A particle in a floor plan of ten rectangles

· A B C ·
· D E F G
H I · · ·
J · · · ·

The columns are 2, 2, 1, 2 and 2 wide, and the rows, from the top, 1, 1, 1 and 2 high. Bound the lowest eigenvalue λ of the continuum −∇² in the lettered region, with ψ = 0 on its walls. Where is the coarse lower bound's slack?

Bounds are rounded outwards (lower ones down, upper ones up). Gaps come from the printed bounds.

Enlarging the region lowers λ, so the enclosing 9×5 box gives λ ≥ π²(1/81 + 1/25) ≥ 0.5166. Rounding it into a disc of the same area 20 also lowers it (Faber–Krahn), so λ ≥ 2.4048²π/20 ≥ 0.9084. Along a wall-to-wall chord of length ℓ, the kinetic energy is at least π²/ℓ² per unit probability. Summed over the axis-parallel chords through a point, 1/ℓ² is 1/49 + 1/9 = 58/441 in D; 1/25 + 1/9 = 34/225 in A; 1/16 + 1/9 = 25/144 in H and I; 1/49 + 1/4 = 53/196 in E and F; 1/25 + 1/4 = 29/100 in B and C; 1/9 + 1/4 = 13/36 in J; and no less in G. So λ ≥ 58π²/441 ≥ 1.298.

The inscribed 5×2 rectangle ABCDEF gives λ ≤ 29π²/100 ≤ 2.863. A better trial state mixes the normalized ground states of two rectangles, each extended by zero: u₁ on ABCDEF (5×2, level 2.863) and u₂ on ADI (2×3, level 3.565). Where they overlap, (∫uᵢuⱼ, ∫∇uᵢ·∇uⱼ) is (0.369, 0.551) for u₁u₂. These are rounded to the safe side, and ψ = 2u₁ + u₂ has ∫ψ² ≥ 6.476 and ∫|∇ψ|² ≤ 17.221, so λ ≤ 2.660.

Hersch's method gives each shared edge its own number p, and adds p∫ψ² over that edge to the energy on one side and −p∫ψ² on the other, which changes nothing in total. Each rectangle then separates into intervals with these Robin coefficients at their ends (∞ at walls), and λ is at least the lowest rectangle's level. The table gives each interval's two coefficients and its ground state, with rounded constants and coordinates measured within the rectangle, and adds up the exact levels, each rounded down.

rectangle | x ends: ground state | y ends: ground state | level ≥
A | (∞, 0.21): sin(0.900x) | (−0.47, ∞): sin(1.20(1−y)) | 0.810 + 1.431 = 2.241
B | (−0.21, 0.63): cos(0.502x + 0.40) | (−0.23, ∞): sin(1.41(1−y)) | 0.251 + 1.985 = 2.236
C | (−0.63, ∞): sinh(0.453(2−x)) | (−0.01, ∞): sin(1.56(1−y)) | −0.206 + 2.447 = 2.241
D | (∞, 0.77): sin(1.09x) | (0.69, 0.47): cos(1.02y − 0.59) | 1.193 + 1.047 = 2.240
E | (−0.77, 0.6): cosh(0.817(1−x) + 0.94) | (∞, 0.23): sin(1.70y) | −0.669 + 2.906 = 2.237
F | (−0.6, 2.76): sinh(0.495(2−x) + 0.18) | (∞, 0.01): sin(1.58y) | −0.245 + 2.487 = 2.242
G | (−2.76, ∞): sinh(2.76(2−x)) | (∞, ∞): sin(πy) | −7.618 + 9.869 = 2.251
H | (∞, −1.18): sinh(1.16x) | (0.64, ∞): sin(1.90(1−y)) | −1.340 + 3.595 = 2.255
I | (1.18, ∞): sin(1.18(2−x)) | (∞, −0.69): sin(0.935y) | 1.388 + 0.874 = 2.262
J | (∞, ∞): sin(πx/2) | (∞, −0.64): sinh(0.471y) | 2.467 − 0.223 = 2.244

Hence λ ≥ 2.236, set by B. Subdividing tightens this. Each row below uses the optimal p on its grid for the lower bound, and Rayleigh–Ritz with piecewise biquadratic functions for the upper one. Graded parts grow as 1:3:5:… from both ends.

parts per side | numbers p | functions | lower | upper | gap/upper | time
1 | 11 | 23 | 2.243 | 2.505 | 10% | 8 ms
2 equal | 62 | 125 | 2.356 | 2.471 | 4.7% | 20 ms
4 equal | 284 | 569 | 2.407 | 2.460 | 2.2% | 40 ms
8 equal | 1208 | 2417 | 2.432 | 2.456 | 0.98% | 0.1 s
8 graded | 1208 | 2417 | 2.442 | 2.454 | 0.49% | 0.1 s
16 graded | 4976 | 9953 | 2.4497 | 2.4530 | 0.13% | 0.6 s

The certificate's 2.236 closes 81% of the gap between the chords' 1.298 and the upper bound 2.4530.

With undivided rectangles, the best p makes all 10 levels equal, and their Lagrange multipliers act as probabilities. On the best trial state the 10 inequalities have a total slack of 2.4530 − 2.243 ≈ 0.21. The shares, uncertified, are:

rectangle | multiplier | trial probability | slack
D | 40.8% | 39.0% | 54.2%
A | 15.4% | 18.8% | 1.4%
E | 11.7% | 12.9% | 8.3%
B | 9.7% | 11.3% | 0.6%
I | 11.5% | 7.2% | 31.4%
F | 3.7% | 5.4% | 0.8%
C | 3.6% | 5.2% | 0.5%
H | 1.9% | 0.1% | 2.5%
J | 1.7% | 0.1% | 0.2%
G | <0.1% | <0.1% | 0.1%